Weighted Anderson clusters for the spin-(½, 3/2) Heisenberg bond-alternating chain

Each cell n ∈ ℤ has spins aₙ and bₙ of lengths ½ and 3/2 (ħ = 1), and

H = Σₙ [aₙ·bₙ + 0.5 bₙ·aₙ₊₁].

Bound the ground-state energy per cell, e, by sharing each coupling among its copies in a finite cluster, equally and then optimally.

Gaps and percentage ranges come from the printed, rounded bounds, and the ranges are rounded outwards (lower ends down, upper ends up).

If the translates of K add up to H, then e is at least K's lowest level. All bounds are verified and rounded outwards. On the consecutive sites b₁, a₂, b₂, equal shares give

K = a₂·b₂ + (1/2) b₁·a₂.

For total spin 5/2, with b₁ + a₂ of length 1 or 2, the matrix is [[−1, 3√7/8], [3√7/8, 1/4]]. The sectors of K begin at −(3 + 2√6)/8 ≈ −0.987 for total spin ½ (2 multiplets), −(3 + 4√3)/8 ≈ −1.241 for 3/2 (2), −(3 + 2√22)/8 ≈ −1.548 for 5/2 (2) and 1.125 for 7/2 (1). So e ≥ −1.548.

On the consecutive sites a₁, b₁, a₂, b₂ (written a₁…b₂), equal shares give

K = (1/2) (a₁·b₁ + a₂·b₂ + b₁·a₂).

For total spin 2, with a₁ + b₁ and a₁ + b₁ + a₂ of lengths (1, ½), (1, 3/2), (2, 3/2) or (2, 5/2), the matrix is [[−11/8, 1/2, 0, 0], [1/2, −7/16, √15/16, 0], [0, √15/16, −9/80, √21/10], [0, 0, √21/10, 17/40]]. The sectors of K begin at −(3 + 2√6)/8 ≈ −0.987 for total spin 0 (2 multiplets), −1.318 for 1 (4), −1.5985 for 2 (4), −0.666 for 3 (3) and 1.125 for 4 (1). So e ≥ −1.599.

The lowest multiplet has ⟨a₁·b₁⟩ = −1.24 and ⟨a₂·b₂⟩ = −0.99. To first order, moving part of a positive coupling to a copy with a higher mean raises the level. Optimizing and rounding gives

K = 0.1 a₁·b₁ + 0.9 a₂·b₂ + 0.5 b₁·a₂.

For total spin 2, with a₁ + b₁ and a₁ + b₁ + a₂ of lengths (1, ½), (1, 3/2), (2, 3/2) or (2, 5/2), the matrix is [[−39/40, 9/10, 0, 0], [9/10, −3/80, √15/16, 0], [0, √15/16, −141/400, 9√21/50], [0, 0, 9√21/50, −27/200]]. The sectors of K begin at −(3 + 2√6)/8 ≈ −0.987 for total spin 0, −1.232 for 1, −1.544 for 2, −1.360 for 3 and 1.125 for 4. So e ≥ −1.544.

Matrix-product states of bond dimension χ give e ≤ −1.5238 (χ = 2), −1.5256 (χ = 4) and −1.5257 (χ = 8 to 48). For 8 of the 14 clusters tried, picked by their results, the table has the lower bound with equal shares, that level's total spin, and the bound with optimized shares. A gap is the distance to −1.5257 as a fraction of |e| ≈ 1.5257.

cluster | spins | states | equal shares | total spin | gap | optimized | gap | time
b₁a₂b₂ | 3 | 32 | −1.548 | 5/2 | 1.5% | −1.548 | 1.5% | 0.01 s
a₁…b₂ | 4 | 64 | −1.599 | 2 | 4.8% | −1.544 | 1.2% | 0.02 s
b₁…b₃ | 5 | 256 | −1.537 | 7/2 | 0.74% | −1.5352 | 0.62% | 0.05 s
a₁…b₃ | 6 | 512 | −1.567 | 3 | 2.7% | −1.5332 | 0.49% | 0.1 s
b₁…b₄ | 7 | 2048 | −1.5333 | 9/2 | 0.50% | −1.5309 | 0.34% | 0.2 s
a₁…b₄ | 8 | 4096 | −1.554 | 4 | 1.9% | −1.5298 | 0.27% | 0.9 s
a₁…a₅ | 9 | 8192 | −1.602 | 7/2 | 5.0% | −1.5298 | 0.27% | 1 s
b₁…b₅ | 9 | 16384 | −1.5314 | 11/2 | 0.37% | −1.5288 | 0.20% | 6 s

So −1.5288 ≤ e ≤ −1.5257. The lower bound comes from the row b₁…b₅, by a separate certificate that is not printed. Optimized, b₁…b₄ already beats the −1.5314 of nine spins with equal shares. The cluster a₁…a₅, which cuts b₀·a₁ on the left and a₅·b₅ on the right, leaves an optimized gap of 0.0041, which is 1.3 times the 0.0031 of b₁…b₅, which cuts a₁·b₁ on the left and b₅·a₆ on the right. On b₁…b₄ optimizing gains 0.0024. With the rest kept equal, reweighting aₙ·bₙ alone recovers 10% of the unrounded gain; bₙ·aₙ₊₁ alone, 24% (separate gains need not add up).

On b₁…b₅, the rounded shares below, listed from left to right, prove e ≥ −1.5290. This cluster's −1.5288 in the table above uses the shares before rounding. At the optimum, some state of the lowest level gives all copies of a term one mean. The means are uncertified.

term | copies' means at equal shares | new shares | common mean at the optimum | trial state
aₙ·bₙ | −1.14, −1.15, −1.15, −1.16 | 0.07, 0.28, 0.44, 0.21 | −1.149 | −1.149
bₙ·aₙ₊₁ | −0.80, −0.75, −0.75, −0.74 | 0.02, 0.13, 0.23, 0.12 | −0.760 | −0.754

The classical energy is −1.125, so fluctuations deepen it by 35.6 to 35.9%. Linear spin-wave theory gives −1.5048, above [−1.5288, −1.5257].

With coupling J on bₙ·aₙ₊₁, the cluster a₁…b₂ has these rounded best shares. The upper bounds use χ ≤ 16.

J | equal-share bound | shares of aₙ·bₙ | e ≥ | e ≤
0.25 | −1.384 | 0.1, 0.9 | −1.3668 | −1.3601
0.75 | −1.857 | 0, 1 | −1.761 | −1.732
1 | −2.136 | 0, 1 | −2 | −1.967
1.5 | −2.724 | 0, 1 | −2.529 | −2.489